Bounds on the electron separation of Fe²⁴⁺ in its 2¹P state

Fe²⁴⁺ has H = −½∇₁² − ½∇₂² − 26/r₁ − 26/r₂ + 1/r₁₂, in atomic units, in the continuum, with a fixed nucleus. ψ is its lowest ¹P state of odd parity, 2¹P. Enclose ⟨r₁₂⟩ and ⟨r₁₂²⟩, using Hylleraas trial functions φ: exponentials times polynomials in r₁, r₂ and r₁₂, integrated in interval arithmetic. Bounds are rounded outwards. Widths are taken from the printed bounds; other table entries, intermediate steps and diagnostics use unrounded values.

Temple's L and the floor β are rounded down. The table's values of τ are rounded up.

Dropping the repulsion lowers every level, so the second ¹P level of Fe²⁴⁺ is above the bare 1s3p energy, β = −338(1 + 1/9) = −3380/9 ≈ −375.56. The 286-term function has the energy U = −415.89942429 and variance 0.00104, so Temple gives L = U − 0.00104/40.34 ≈ −415.8994501.

φ = z₂ exp(−26r₁ − 12.5r₂) + (1 ↔ 2) has E ≈ −415.888971, so by Eckart its angle to the 2¹P state has tan θ ≤ τ = √((E − L)/(β − E)) = √(0.010480/40.333) ≈ 0.01612. Expanding ⟨ψ|A|φ⟩ about either state shows that their means differ by at most τ(Δ + Δ_ψ), with Δ and Δ_ψ the standard deviations of A in φ and ψ. For A ≥ 0, Cauchy–Schwarz also gives Weinhold's ⟨A⟩ ≥ (a − τΔ)²/(a(1 + τ²)). The gap limits Δ_ψ: Aψ holds the excitation energy ½⟨|∇A|²⟩, so Δ_ψ² ≤ ⟨|∇A|²⟩/(2(β − U)).

For A = r₁₂, φ's direct term is 0.2091 and its exchange term −0.004849, so the mean is a ≈ 0.2042, with Δ = 0.09589. Here |∇A|² = 2, so Δ_ψ² ≤ 1/40.34, and ⟨A⟩ ≤ 0.2042 + 0.01612×(0.09589 + 0.1574) < 0.2084. From below, ⟨A⟩ ≥ (0.2042 − 0.01612×0.09589)²/(0.2042×1.0003) ≈ 0.2010.

For A = r₁₂², φ's direct term is 4431/84500 and its exchange term −0.001535, so the mean is a ≈ 0.05090, with Δ = 0.04842. Here |∇A|² = 8A, so Δ_ψ² ≤ 0.09915X for the unknown X = ⟨A⟩. Then X ≤ 0.05168 + 0.005076√X, and X ≤ 0.05285. From below, ⟨A⟩ ≥ (0.05090 − 0.01612×0.04842)²/(0.05090×1.0003) ≈ 0.0493.

Each row takes the same L, and all terms up to a total degree, with the exponents (26, 12.5) from degree 1 and (28.5, 15.5) from degree 6. The coefficients minimize E, but at degree 1 they are then rounded to two digits:
degree | terms | seconds | E − L | τ | ⟨r₁₂⟩ in φ | in ψ | ⟨r₁₂²⟩ in φ | in ψ
0 | 1 | 0.74 (mostly shared set-up) | 0.0105 | 0.0162 | 0.2042 | [0.2010, 0.2084] | 0.05090 | [0.0493, 0.0529]
1 | 4 | 0.13 | 0.00461 | 0.0107 | 0.2050 | [0.2029, 0.2078] | 0.05128 | [0.0502, 0.0526]
2 | 10 | 0.20 | 0.00122 | 0.00549 | 0.2051 | [0.2040, 0.2065] | 0.05127 | [0.0507, 0.0520]
3 | 20 | 0.28 | 0.000321 | 0.00283 | 0.2051 | [0.2045, 0.2058] | 0.05127 | [0.05099, 0.05161]
4 | 35 | 0.53 | 0.000106 | 0.00162 | 0.20505 | [0.20473, 0.20546] | 0.051265 | [0.05110, 0.05146]
6 | 84 | 2.9 | 2.72×10⁻⁵ | 0.000822 | 0.20505 | [0.20489, 0.20526] | 0.051265 | [0.05118, 0.05137]
8 | 165 | 7.5 | 2.60×10⁻⁵ | 0.000803 | 0.20505 | [0.20489, 0.20526] | 0.051265 | [0.05118, 0.05137]
10 | 286 | 23 | 2.58×10⁻⁵ | 0.000800 | 0.20505 | [0.20489, 0.20526] | 0.051265 | [0.05118, 0.05137]

The last intervals are 0.18% and 0.37% of their middles wide. From degree 6 on, most of E − L is Temple's own gap U − L, so that only a better L would help much. The largest function's spreads are 0.0960 and 0.0487, against the bounds on Δ_ψ of 0.158 and 0.0714. What follows uses the last row. So r₁₂ has a standard deviation in [0.0951, 0.0970]. Jensen's inequality then gives ⟨1/r₁₂⟩ ≥ 1/0.20526 ≈ 4.87, against the largest function's 6.446.